The best order of 9 unequal ions in a quartic well

9 classical particles move on the x axis: 6 of kind A (charge q = 1, trap energy 0.25x⁴), 2 of kind B (charge q = 2, trap energy 0.5x⁴) and 1 of kind C (charge q = 9, trap energy 2.25x⁴). A pair at distance r adds qq′/r. Find the order in the ground state, and enclose its energy E₀.

Bounds, including the cost of other orders, are rounded outwards (lower ones down, upper ones up), and the closest rival's energy down and its slack up. Percentages come from the printed bounds.

In a fixed order each pair energy is convex in x′ − x, so it lies above its tangent at trial positions, a constant force qq′/r². The particles then decouple. With G the net force on one from the others, minimizing qx⁴/4 − Gx gives E ≥ E_trial − Σ [qx⁴/4 − Gx + ¾(G⁴/q)^(1/3)] for that whole order. Take AABBAAACA at −2.305, −1.924, −1.477, −0.926, −0.467, −0.097, 0.295, 1.232, 2.201. For each later particle, a row gives the distance, the pair energy and the force on that particle.
A₁ | 0.381, 2.624672, 6.8889 | 0.828, 2.415459, 2.9172 | 1.379, 1.450326, 1.0517 | 1.838, 0.54407, 0.296 | 2.208, 0.452899, 0.2051 | 2.6, 0.384615, 0.1479 | 3.537, 2.544529, 0.7194 | 4.506, 0.221926, 0.0493
A₂ | 0.447, 4.474273, 10.0096 | 0.998, 2.004008, 2.008 | 1.457, 0.686342, 0.4711 | 1.827, 0.547345, 0.2996 | 2.219, 0.450653, 0.2031 | 3.156, 2.851711, 0.9036 | 4.125, 0.242424, 0.0588
B₃ | 0.551, 7.259528, 13.1752 | 1.01, 1.980198, 1.9606 | 1.38, 1.449275, 1.0502 | 1.772, 1.128668, 0.6369 | 2.709, 6.644518, 2.4528 | 3.678, 0.543774, 0.1478
B₄ | 0.459, 4.357298, 9.493 | 0.829, 2.412545, 2.9102 | 1.221, 1.638002, 1.3415 | 2.158, 8.341057, 3.8652 | 3.127, 0.639591, 0.2045
A₅ | 0.37, 2.702703, 7.3046 | 0.762, 1.312336, 1.7222 | 1.699, 5.297234, 3.1179 | 2.668, 0.374813, 0.1405
A₆ | 0.392, 2.55102, 6.5077 | 1.329, 6.772009, 5.0956 | 2.298, 0.435161, 0.1894
A₇ | 0.937, 9.605123, 10.2509 | 1.906, 0.524659, 0.2753
C₈ | 0.969, 9.287926, 9.5851
particle | G | qx³ | slack
A₁ | −12.2755 | −12.2465 | 2.6×10⁻⁵
A₂ | −7.0649 | −7.1222 | 0.00015
B₃ | −6.4967 | −6.4442 | 0.00010
B₄ | −1.5795 | −1.588 | 7.1×10⁻⁶
A₅ | −0.0645 | −0.1018 | 0.0012
A₆ | −0.023 | −0.0009 | 0.0027
A₇ | 0.0331 | 0.0257 | 0.00010
C₈ | 16.8203 | 16.8296 | 1.1×10⁻⁶
A₉ | 10.6507 | 10.6625 | 4.8×10⁻⁶
The rows' pair energies sum to 10.638496 + 11.256756 + 19.005961 + 17.388493 + 9.687086 + 9.75819 + 10.129782 + 9.287926, and the trap adds 24.294400. The minimum for AABBAAACA is therefore in [121.4428, 121.4471].

trial for AABBAAACA | lower | upper | gap/E₀
equal spacing 0.6 from −2.8, matched to the equilibrium | 42 | 135 | 77%
equilibrium rounded to 0.1 | 108 | 122 | 12%
equilibrium rounded to 0.01 | 120.89 | 121.46 | 0.47%
equilibrium rounded to 0.001 | 121.4428 | 121.4471 | 0.0035%

The closest rival, ABBAAAACA, taken at −2.2822, −1.7875, −1.2375, −0.795, −0.4438, −0.0825, 0.3053, 1.2355, 2.2027, has the unbalanced forces 0.0008, −0.0061, 0.0052, 0.0015, −0.0035, 0.003, −0.0038, 0.0027, 0.0012, so it can't go below its energy less its slack, 121.5009 − 0.0005 = 121.5004. Certifying all 128 orders (up to reflection) at their equilibria, in interval arithmetic, took 0.3 s. The table has the lowest 14 and the highest two.
rank | order | spacings | E, at least
1 | AABBAAACA | 0.38, 0.45, 0.55, 0.46, 0.37, 0.39, 0.94, 0.97 | 121.44705
2 | ABBAAAACA | 0.49, 0.55, 0.44, 0.35, 0.36, 0.39, 0.93, 0.97 | 121.5009
3 | ABABAAACA | 0.49, 0.44, 0.44, 0.46, 0.37, 0.39, 0.93, 0.97 | 121.5172
4 | AABABAACA | 0.38, 0.44, 0.44, 0.45, 0.48, 0.40, 0.94, 0.97 | 121.5231
5 | AAABBAACA | 0.37, 0.34, 0.43, 0.56, 0.48, 0.40, 0.95, 0.97 | 121.616
6 | ABAABAACA | 0.49, 0.43, 0.34, 0.44, 0.48, 0.40, 0.94, 0.97 | 121.649
7 | AABAABACA | 0.38, 0.44, 0.43, 0.35, 0.46, 0.52, 0.96, 0.97 | 121.704
8 | AAABABACA | 0.37, 0.34, 0.43, 0.45, 0.47, 0.52, 0.96, 0.97 | 121.743
9 | ABAAABACA | 0.49, 0.43, 0.33, 0.34, 0.46, 0.51, 0.95, 0.97 | 121.845
10 | ACAAAABAB | 0.97, 0.93, 0.39, 0.36, 0.35, 0.44, 0.44, 0.46 | 121.884
11 | AAAABBACA | 0.37, 0.34, 0.33, 0.44, 0.59, 0.52, 0.96, 0.97 | 121.929
12 | ACAAABAAB | 0.97, 0.93, 0.39, 0.37, 0.45, 0.43, 0.34, 0.45 | 121.959
13 | ACAAAAABB | 0.97, 0.92, 0.38, 0.36, 0.34, 0.34, 0.43, 0.57 | 121.962
14 | AABBAAAAC | 0.38, 0.44, 0.54, 0.44, 0.35, 0.36, 0.38, 0.90 | 122.011
127 | AAAAACBAB | 0.38, 0.34, 0.34, 0.37, 0.93, 1.09, 0.47, 0.47 | 125.42
128 | BAAACAAAB | 0.46, 0.35, 0.37, 0.92, 0.92, 0.37, 0.35, 0.46 | 125.49
The first equilibrium's energy is at most 121.44706. So 121.44705 ≤ E₀ ≤ 121.44706, and the ground state is AABBAAACA. Any inequivalent order costs at least 0.053 more, about 0.044% of E₀.